The low levels of He₂H₆⁹⁺ as a centred pentagonal bipyramid

Nucleus 1 (charge 1) is at (0,0,0); nuclei 2–6 (charge 1) are at height z = 0, 2.5 from the z axis, at azimuths 0°, 72°, …, 288°; nucleus 7 (charge 2) is at (0,0,1.5); nucleus 8 (charge 2) is at (0,0,−1.5). They are held fixed. An electron in ℝ³, at distances r₁, …, r₈ from them, has H = −½Δ − 1/r₁ − … − 1/r₆ − 2/r₇ − 2/r₈ in atomic units. Which levels lie below −2.88, and in what order?

Bounds are rounded outwards (lower ones down, upper ones up). Gaps come from the printed bounds.

The point group D₅h makes the sites within {2–6} and {7,8} equivalent. Its 8 symmetry sectors are named here by a function that belongs to each, about the centroid, (s) being the invariant one and φ the azimuth; (x,y), (xy), (xz) and (xyz) are 2-fold. The second level of (s) is called 2(s). One s orbital on each of the 8 sites spans 3×(s), (x,y), (z) and (xy), and the 24 p orbitals span 2×(s), 4×(x,y), 3×(z), 2×(xy), 2×(xz), (xyz) and (sin 5φ).

The table gives the distances Rᵢⱼ and, from their unrounded values, the potential of the other charges Zⱼ and ⟨H⟩ (rounded up) in each nucleus's own 1s orbital.
site | to 1 | to 2 | to 3 | to 4 | to 5 | to 6 | to 7 | to 8 | Σ Zⱼ/Rᵢⱼ | 1s energy
1 | 0 | 2.5 | 2.5 | 2.5 | 2.5 | 2.5 | 1.5 | 1.5 | 4.67 | −4.78
2 | 2.5 | 0 | 2.94 | 4.76 | 4.76 | 2.94 | 2.92 | 2.92 | 2.87 | −3.34
7 | 1.5 | 2.92 | 2.92 | 2.92 | 2.92 | 2.92 | 0 | 3 | 3.05 | −5.04

By Birman–Schwinger, the levels below −(2.4)²/2 are as many as the eigenvalues above 2.4 of Σ ZᵢPᵢₙ/n, where Zᵢ is site i's charge and Pᵢₙ projects on its shell n of Sturmians (hydrogen orbitals with exponent 2.4) in the inner product of −½Δ + 2.88. Past shell N, replacing 1/n by 0 can only lower that count, and by 1/(N+1) only raise it. The larger count is finite once 10/(N+1) < 2.4, from N = 4 on. Interval arithmetic gives these numbers of levels in each sector, and of states in all:
N | (s) | (x,y) | (z) | (xy) | (xz) | others | states | time
2 | ≥0 | ≥0 | ≥0 | ≥0 | ≥0 | ≥0 | ≥0 | 6 ms
3 | ≥1 | ≥0 | ≥0 | ≥0 | ≥0 | ≥0 | ≥1 | 8 ms
4 | 1–6 | 0–4 | 1–4 | 0–2 | 0–1 | 0 | 2–24 | 30 ms
6 | 3 | 1–2 | 1–2 | 0–1 | 0–1 | 0 | 6–13 | 40 ms
8 | 3 | 1 | 1–2 | 1 | 1 | 0 | 10–11 | 0.1 s
12 | 3 | 1 | 1 | 1 | 1 | 0 | 10 | 0.6 s
So exactly 10 states, not counting spin, lie below −2.88.

Moving the exponent from 2.4 until a count changes encloses each level E.
level | N=4 (80 ms) | N=8 (0.2 s) | N=15 (2.9 s) | functions | last gap/(−E)
1(s) | [−6.63, −4.16] | [−5.45, −5.24] | [−5.364, −5.330] | 665 | 0.6%
2(s) | [−5.00, −2.36] | [−4.26, −3.92] | [−4.142, −4.090] | 665 | 1%
3(s) | [−4.07, −2.16] | [−3.477, −3.404] | [−3.4562, −3.4481] | 665 | 0.2%
1(x,y) | [−4.18, −2.87] | [−3.823, −3.796] | [−3.8158, −3.8132] | 1064 | 0.07%
1(z) | [−6.61, −3.29] | [−5.20, −4.83] | [−5.065, −5.004] | 585 | 1%
1(xy) | [−3.99, −2.08] | [−3.232, −3.139] | [−3.2062, −3.1969] | 1055 | 0.3%
1(xz) | [−3.62, −1.79] | [−3.081, −3.036] | [−3.0719, −3.0697] | 920 | 0.07%
Of 18 pairs of levels in different sectors, these columns order 2, 18 and 18. N = 15 proves 1(s) < 1(z) < 2(s) < 1(x,y) < 3(s) < 1(xy) < 1(xz).

The first excitation, to 1(z), costs between 0.265 and 0.360.

With all lengths times 0.5, N = 15 gives 1(s) in [−9.0187, −9.0102], 1(z) in [−7.289, −7.268], 2(s) in [−5.273, −5.257], 1(x,y) in [−6.2163, −6.2140], 3(s) in [−4.8647, −4.8571], 1(xy) in [−4.5954, −4.5905] and 1(xz) in [−4.26157, −4.26067]. So on the way 2(s) crosses 1(x,y).